A particle in a polyiamond of 35 triangles

·· ·· ▲A ▼B ▲C ·· ·· ·· ·· ··
▼D ▲E ▼F ▲G ▼H ▲I ▼J ▲K ▼L ··
▲M ▼N ▲O ▼P ▲Q ▼R ▲S ▼T ▲U ▼V
▼W ▲X ▼Y ▲Z ▼a ▲b ▼c ▲d ▼e ··
·· ▼f ·· ▼g ▲h ▼i ·· ·· ·· ··

These equilateral triangles of side 1 are joined along their common edges. Bound the lowest eigenvalue λ₁ of the continuum −∇² with hard walls. Where is the particle?

Bounds are rounded outwards (lower ones down, upper ones up), and the tabulated levels μ are rounded down. Gaps come from the printed bounds.

The area is 35√3/4, so Faber–Krahn gives λ₁ ≥ 1.198. Along the three lattice directions, chord lengths ℓ are at most (5, 4, 4) in E, F, G, H, I, N, O, P, Q, R, S, Y, Z, a, b and c; (5, 4, 3) in J, K and T; (5, 4, 2) in M, W, X and d. Each chord costs at least π²/ℓ², |∇ψ|² is 2/3 of the three squared derivatives' sum, and no triangle, listed or not, has a smaller Σ1/ℓ² than the first, so λ₁ ≥ (2π²/3)(1/25 + 1/16 + 1/16) ≥ 1.085.

Crouzeix–Raviart functions are linear on each triangle and match only at edge midpoints. Their lowest level μ obeys μu = 16u − 4s, where s sums u over the other edges of an edge's two triangles. By Collatz–Wielandt, the largest s/u for any positive u on the 43 inner edges bounds μ from below:

edge | u | s | s/u ≤
AB | 11 | 28 + 12 = 40 | 3.637
AF | 28 | 11 + 38 + 52 = 101 | 3.608
BC | 12 | 11 + 33 = 44 | 3.667
CH | 33 | 12 + 56 + 51 = 119 | 3.607
DE | 21 | 38 + 39 = 77 | 3.667
EF | 38 | 28 + 21 + 39 + 52 = 140 | 3.685
EN | 39 | 21 + 38 + 29 + 54 = 142 | 3.642
FG | 52 | 28 + 38 + 56 + 70 = 192 | 3.693
GH | 56 | 33 + 52 + 70 + 51 = 206 | 3.679
GP | 70 | 52 + 56 + 71 + 79 = 258 | 3.686
HI | 51 | 33 + 56 + 37 + 62 = 188 | 3.687
IJ | 37 | 51 + 62 + 23 = 136 | 3.676
IR | 62 | 51 + 37 + 76 + 65 = 229 | 3.694
JK | 23 | 37 + 15 + 32 = 84 | 3.653
KL | 15 | 23 + 32 = 55 | 3.667
KT | 32 | 23 + 15 + 49 + 30 = 117 | 3.657
MN | 29 | 39 + 13 + 54 = 106 | 3.656
MW | 13 | 29 + 19 = 48 | 3.693
NO | 54 | 39 + 29 + 71 + 59 = 198 | 3.667
OP | 71 | 70 + 54 + 59 + 79 = 262 | 3.691
OY | 59 | 54 + 71 + 40 + 52 = 217 | 3.678
PQ | 79 | 70 + 71 + 76 + 74 = 291 | 3.684
QR | 76 | 62 + 79 + 74 + 65 = 280 | 3.685
Qa | 74 | 79 + 76 + 59 + 58 = 272 | 3.676
RS | 65 | 62 + 76 + 49 + 52 = 239 | 3.677
ST | 49 | 32 + 65 + 52 + 30 = 179 | 3.654
Sc | 52 | 65 + 49 + 47 + 31 = 192 | 3.693
TU | 30 | 32 + 49 + 13 + 16 = 110 | 3.667
UV | 13 | 30 + 16 = 46 | 3.539
Ue | 16 | 30 + 13 + 13 = 56 | 3.500
WX | 19 | 13 + 40 + 16 = 69 | 3.632
XY | 40 | 59 + 19 + 16 + 52 = 146 | 3.650
Xf | 16 | 19 + 40 = 59 | 3.688
YZ | 52 | 59 + 40 + 59 + 34 = 192 | 3.693
Za | 59 | 74 + 52 + 34 + 58 = 218 | 3.695
Zg | 34 | 52 + 59 + 13 = 124 | 3.648
ab | 58 | 74 + 59 + 47 + 32 = 212 | 3.656
bc | 47 | 52 + 58 + 32 + 31 = 173 | 3.681
bi | 32 | 58 + 47 + 13 = 118 | 3.688
cd | 31 | 52 + 47 + 13 = 112 | 3.613
de | 13 | 16 + 31 = 47 | 3.616
gh | 13 | 34 + 13 = 47 | 3.616
hi | 13 | 32 + 13 = 45 | 3.462

So μ ≥ 16 − 4×218/59 = 72/59, from Za. Liu's bound 1/λ₁ ≤ 1/μ + (0.1893h)² allows for what such functions miss on triangles of side h. With h = 1 it gives λ₁ ≥ 1.169. From above, take a continuous piecewise linear ψ with these values on the lattice with h = 1/2, where dots lie on the wall:

             ·   ·   ·
           ·   3   3   ·
 ·   ·   ·   5   8   6   ·   ·   ·   ·   ·
   ·   3   7  11  12  10   7   5   2   ·
     ·   7  13  16  16  14  10   6   ·   ·   ·
   ·   5  11  16  18  17  14  10   5   1   ·
 ·   3   8  12  16  17  15  11   7   3   ·
   ·   4   7  10  13  13   9   6   3   ·
     ·   2   ·   6   8   6   ·   ·   ·
       ·   ·   ·   3   3   ·
         ·       ·   ·   ·

With Σψ² = 4996 and Σψψ′ = 13557 over neighbouring pairs, λ₁ ≤ 32(14988 − 13557)/(14988 + 13557) ≤ 1.605. On finer meshes, the same two methods give:

h | edges | μ | lower | upper | gap/upper | time
1/2 | 191 | 1.418 | 1.400 | 1.594 | 12% | 20 ms
1/4 | 802 | 1.463 | 1.458 | 1.526 | 4.5% | 30 ms
1/8 | 3284 | 1.4806 | 1.479 | 1.504 | 1.7% | 70 ms
1/16 | 13288 | 1.48715 | 1.4868 | 1.4960 | 0.61% | 0.8 s (also bounding λ₂ to λ₅)

Given λ₂ ≥ 3.17 from the last mesh, Lehmann–Goerisch with 2949 quartic functions narrows this to 1.491341 ≤ λ₁ ≤ 1.491377.

From the largest down, the probabilities in the best trial state, and in brackets those of the Crouzeix–Raviart eigenvector at h = 1 (both uncertified), are Q 11.7% (10.6%), P 10.7% (9.9%), R 9.1% (8.3%), a 8.0% (7.4%), O 7.0% (6.9%), G 6.9% (6.5%), S 5.6% (5.4%), I 4.7% (4.7%), Y 4.2% (4.7%), Z 4.1% (4.4%), H 3.9% (4.1%), b 3.7% (3.9%) and the other 23 together 20.4% (23.2%).